Density-matrix bounds for cyanic acid (HOCN) as C–O–H bends, (8e, 8o)

The model geometry is planar Cs, with these bond lengths in Å: C–O 1.29; C–N 1.16; O–H 0.96. Angles: O–C–N 180°, H–O–C 112°. From there the angle C–O–H is set to θ = 90°, 105°, 120°, 135°, 150° and 165°, the two arms turning rigidly in the molecular plane. At each point H is the Coulomb Hamiltonian of 8 electrons in the 8 natural orbitals of a ¹A′ CASSCF/cc-pVDZ solution, with 7 inner orbitals (6 a′, 1 a″) kept full. This finite model is defined by its integrals in double precision, and its lower bounds say nothing about the continuum.

Orbitals at 105° (Cs labels; main atomic weights):
1 (a′): σ(C–O); O 2p 62%, C 2p 19%
2 (a′): σ(O–H); O 2p 65%, H 1s 24%
3 (a″): π(C–N); N 2p 57%, C 2p 40%
4 (a′): in-plane π(C–N); N 2p 54%, C 2p 43%
5 (a′): in-plane π*(C–N); C 2p 51%, N 2p 45%
6 (a″): π*(C–N); C 2p 52%, N 2p 42%
7 (a′): σ*(O–H); H 1s 54%, O 2p 17%, non-valence 14%
8 (a′): σ*(C–O); C 2s 31%, O 2p 29%, C 2p 20%

E(θ) is H's lowest singlet eigenvalue, in millihartree (mEh) from −167.737 hartree. The correlation energy will mean its depth below the restricted Hartree–Fock solution of H that is reached from Φ, the closed-shell determinant of these orbitals with most weight in that state. How do the lower bounds hold up along this path, and do MP2 or coupled cluster fall below them?

Energy bounds are rounded outwards (lower ones down, upper ones up), and MP2, CCSD and CCSD(T) energies towards E. The bounds' gaps, and the percentages that follow, come from the printed numbers.

⟨H⟩ is linear in the one- and two-electron density matrices (the moments), so its minimum under conditions that every state obeys is a lower bound, here certified in interval arithmetic. The minimizing moments are called the optimum. With annihilators a, occupations n = a†a and their total N, ⟨B†B⟩ ≥ 0 for any linear combination B of monomials aa (D), a†a† (Q) or a†a (G). For aaa (T1) or a†aa (T2), the three-electron terms cancel in ⟨B†B + BB†⟩ ≥ 0. The moments are spin-invariant, and obey the sum rules ⟨X(N − 8)⟩ = ⟨XS_z⟩ = 0 for X = 1 or a†a.

Full CI gives the trial state Ψ (¹A′), which is numerically exact, so the gaps below are the lower bounds' own slack.
θ | natural occupations | weight of Φ | correlation energy | E ≤
90° | 1.98 1.98 1.94 1.94 0.06 0.06 0.02 0.02 | 0.92 | 132 | −119.818
105° | 1.98 1.98 1.94 1.94 0.06 0.06 0.02 0.02 | 0.92 | 131 | −131.064
120° | 1.98 1.98 1.94 1.94 0.06 0.06 0.02 0.02 | 0.92 | 130 | −127.707
135° | 1.98 1.98 1.94 1.94 0.06 0.06 0.02 0.02 | 0.92 | 129 | −114.298
150° | 1.98 1.98 1.94 1.94 0.06 0.06 0.02 0.01 | 0.93 | 127 | −96.214
165° | 1.98 1.98 1.94 1.94 0.06 0.06 0.02 0.01 | 0.93 | 124 | −79.679

Lower bounds, with each gap as a share of the correlation energy:
θ | DQ | DQG | DQG+T1 | DQG+T1+T2
90° | −565 (337%) | −131.51 (8.9%) | −123.51 (2.8%) | −120.746 (0.70%)
105° | −590 (350%) | −142.51 (8.7%) | −134.57 (2.7%) | −131.968 (0.69%)
120° | −598 (362%) | −139.01 (8.7%) | −131.19 (2.7%) | −128.597 (0.68%)
135° | −585 (365%) | −125.35 (8.6%) | −117.81 (2.7%) | −115.176 (0.68%)
150° | −547 (355%) | −106.85 (8.4%) | −99.71 (2.8%) | −97.073 (0.68%)
165° | −481 (324%) | −89.69 (8.1%) | −83.07 (2.7%) | −80.517 (0.68%)
mean seconds | 0.1 | 0.3 | 0.6 | 4.4

Next is the DQG optimum, uncertified. An eigenvalue is the least value of a condition's mean square over B with coefficients of norm 1 (– if above −10⁻⁵).
θ | DQG gap | largest difference from Ψ's occupations | T1 eigenvalue | T2 eigenvalue | gap closed by T1
90° | 11.692 | 0.0069 | −0.0083 | −0.017 | 68%
105° | 11.446 | 0.0070 | −0.0077 | −0.015 | 69%
120° | 11.303 | 0.0069 | −0.0074 | −0.014 | 69%
135° | 11.052 | 0.0069 | −0.0069 | −0.013 | 68%
150° | 10.636 | 0.0068 | −0.0066 | −0.013 | 67%
165° | 10.011 | 0.0068 | −0.0064 | −0.011 | 66%

At 90°, where the DQG gap is largest in mEh, Ψ has the leading weights |22220000⟩ 0.923, |22111100⟩ 0.021, |22202000⟩ 0.016 (digits are occupations of that point's natural orbitals, in order). The DQG optimum violates T1, for example on orbitals 3 [π(C–N)], 6 [π*(C–N)] and 7 [σ*(C–O, O–H)]. Take B₁ = a₇↑a₆↓a₆↑ and B₂ = a₇↑a₃↓a₃↑ (braces are anticommutators).
rounded mean of | Ψ | DQG
{B₁†, B₁} = n₆↑n₆↓n₇↑ + (1−n₆↑)(1−n₆↓)(1−n₇↑) = 1 − n₆↑ − n₆↓ − n₇↑ + n₆↑n₆↓ + n₆↑n₇↑ + n₆↓n₇↑ | 0.9501 | 0.9592
{B₂†, B₂} = n₃↑n₃↓n₇↑ + (1−n₃↑)(1−n₃↓)(1−n₇↑) | 0.0272 | 0.0162
{B₁†, B₂} = [n₇↑ + (1−n₇↑)]a†₆↑a†₆↓a₃↓a₃↑ = a†₆↑a†₆↓a₃↓a₃↑ | −0.1262 | −0.1330
In the last column the cross term's size exceeds the Cauchy–Schwarz limit √(0.9592×0.0162) = 0.1247. For B = B₁ + 6B₂, ⟨B†B + BB†⟩ = 0.9592 + 36×0.0162 − 12×0.1330 = −0.0536, against 0.4149 in Ψ. Alone, this 2×2 block gains next to nothing.

That optimum also violates T2, for example on orbitals 2 [σ(O–H)], 3 [π(C–N)] and 6 [π*(C–N)]. Take B₁ = a†₂↓a₆↓a₆↑ and B₂ = a†₂↓a₃↓a₃↑.
rounded mean of | Ψ | DQG
{B₁†, B₁} = (1−n₂↓)n₆↑n₆↓ + n₂↓(1−n₆↑)(1−n₆↓) = n₂↓ − n₂↓n₆↑ − n₂↓n₆↓ + n₆↑n₆↓ | 0.9499 | 0.9603
{B₂†, B₂} = (1−n₂↓)n₃↑n₃↓ + n₂↓(1−n₃↑)(1−n₃↓) | 0.0276 | 0.0152
{B₁†, B₂} = [(1−n₂↓) + n₂↓]a†₆↑a†₆↓a₃↓a₃↑ = a†₆↑a†₆↓a₃↓a₃↑ | −0.1262 | −0.1330
In the last column the cross term's size exceeds the Cauchy–Schwarz limit √(0.9603×0.0152) = 0.1208. For B = B₁ + 6B₂, ⟨B†B + BB†⟩ = 0.9603 + 36×0.0152 − 12×0.1330 = −0.0885, against 0.4291 in Ψ. Alone, this 2×2 block gains next to nothing.

At 105°, Ψ has the leading weights |22220000⟩ 0.924, |22111100⟩ 0.021, |22202000⟩ 0.017. The DQG optimum violates T1, for example on orbitals 3 [π(C–N)], 6 [π*(C–N)] and 7 [σ*(O–H)]. Take B₁ = a₇↑a₆↓a₆↑ and B₂ = a₇↑a₃↓a₃↑.
rounded mean of | Ψ | DQG
{B₁†, B₁} = n₆↑n₆↓n₇↑ + (1−n₆↑)(1−n₆↓)(1−n₇↑) = 1 − n₆↑ − n₆↓ − n₇↑ + n₆↑n₆↓ + n₆↑n₇↑ + n₆↓n₇↑ | 0.951 | 0.960
{B₂†, B₂} = n₃↑n₃↓n₇↑ + (1−n₃↑)(1−n₃↓)(1−n₇↑) | 0.027 | 0.015
{B₁†, B₂} = [n₇↑ + (1−n₇↑)]a†₆↑a†₆↓a₃↓a₃↑ = a†₆↑a†₆↓a₃↓a₃↑ | −0.126 | −0.133
In the last column the cross term's size exceeds the Cauchy–Schwarz limit √(0.960×0.015) = 0.120. For B = B₁ + 6B₂, ⟨B†B + BB†⟩ = 0.960 + 36×0.015 − 12×0.133 = −0.096, against 0.411 in Ψ. Alone, this 2×2 block gains next to nothing.

That optimum also violates T2, for example on orbitals 2 [σ(O–H)], 3 [π(C–N)] and 6 [π*(C–N)]. Take B₁ = a†₂↓a₆↓a₆↑ and B₂ = a†₂↓a₃↓a₃↑.
rounded mean of | Ψ | DQG
{B₁†, B₁} = (1−n₂↓)n₆↑n₆↓ + n₂↓(1−n₆↑)(1−n₆↓) = n₂↓ − n₂↓n₆↑ − n₂↓n₆↓ + n₆↑n₆↓ | 0.9504 | 0.9590
{B₂†, B₂} = (1−n₂↓)n₃↑n₃↓ + n₂↓(1−n₃↑)(1−n₃↓) | 0.0271 | 0.0157
{B₁†, B₂} = [(1−n₂↓) + n₂↓]a†₆↑a†₆↓a₃↓a₃↑ = a†₆↑a†₆↓a₃↓a₃↑ | −0.1260 | −0.1327
In the last column the cross term's size exceeds the Cauchy–Schwarz limit √(0.9590×0.0157) = 0.1227. For B = B₁ + 6B₂, ⟨B†B + BB†⟩ = 0.9590 + 36×0.0157 − 12×0.1327 = −0.0682, against 0.4140 in Ψ. Alone, this 2×2 block gains next to nothing.

At 165°, Ψ has the leading weights |22220000⟩ 0.928, |22111100⟩ 0.021, |22202000⟩ 0.016. The DQG optimum violates T2, for example on orbitals 3 [π(C–N)], 5 [in-plane π*(C–N)] and 6 [π*(C–N)]. Take B₁ = a†₅↓a₆↑a₃↓ and B₂ = a†₅↑a₆↑a₃↑.
rounded mean of | Ψ | DQG
{B₁†, B₁} = n₃↓(1−n₅↓)n₆↑ + (1−n₃↓)n₅↓(1−n₆↑) = n₅↓ − n₃↓n₅↓ + n₃↓n₆↑ − n₅↓n₆↑ | 0.0072 | 0.0060
{B₂†, B₂} = n₃↑(1−n₅↑)n₆↑ + (1−n₃↑)n₅↑(1−n₆↑) | 0.0021 | 0.0009
{B₁†, B₂} = −[n₆↑ + (1−n₆↑)]a†₃↓a†₅↑a₅↓a₃↑ = −a†₃↓a†₅↑a₅↓a₃↑ | −0.0030 | −0.0040
In the last column the cross term's size exceeds the Cauchy–Schwarz limit √(0.0060×0.0009) = 0.0023. For B = B₁ + 2B₂, ⟨B†B + BB†⟩ = 0.0060 + 4×0.0009 − 4×0.0040 = −0.0064, against 0.0036 in Ψ. Alone, this 2×2 block, the better of two tried, gives E ≥ −89.63, closing 0.6% of the gap.

MP2, CCSD (iterated from the CISD amplitudes) and CCSD(T) are floating-point values for the same H, on the restricted Hartree–Fock solution that Φ relaxes to.
θ | HOMO–LUMO gap (hartree) | MP2 | CCSD | CCSD(T)
90° | 0.82 | −96.3 | −118.58 | −118.95
105° | 0.81 | −107.4 | −129.89 | −130.20
120° | 0.81 | −104.2 | −126.55 | −126.85
135° | 0.81 | −91.1 | −113.14 | −113.44
150° | 0.82 | −73.8 | −95.05 | −95.36
165° | 0.83 | −58.6 | −78.50 | −78.84
All the values shown lie above the upper bounds, and so above E.

One point's lower bound and another's upper bound enclose E(165°) − E(105°), which the trial energies put at 51.385.
conditions | at least | at most | width over that
DQG | −89.69 − (−131.064) = 41.374 | −79.679 − (−142.51) = 62.831 | 42%
DQG+T1 | −83.07 − (−131.064) = 47.994 | −79.679 − (−134.57) = 54.891 | 13%
DQG+T1+T2 | −80.517 − (−131.064) = 50.547 | −79.679 − (−131.968) = 52.289 | 3.4%
DQG+T1+T2 proves that 105° is the lowest of these points in this orbital space, whereas DQG+T1 cannot rule out 120°.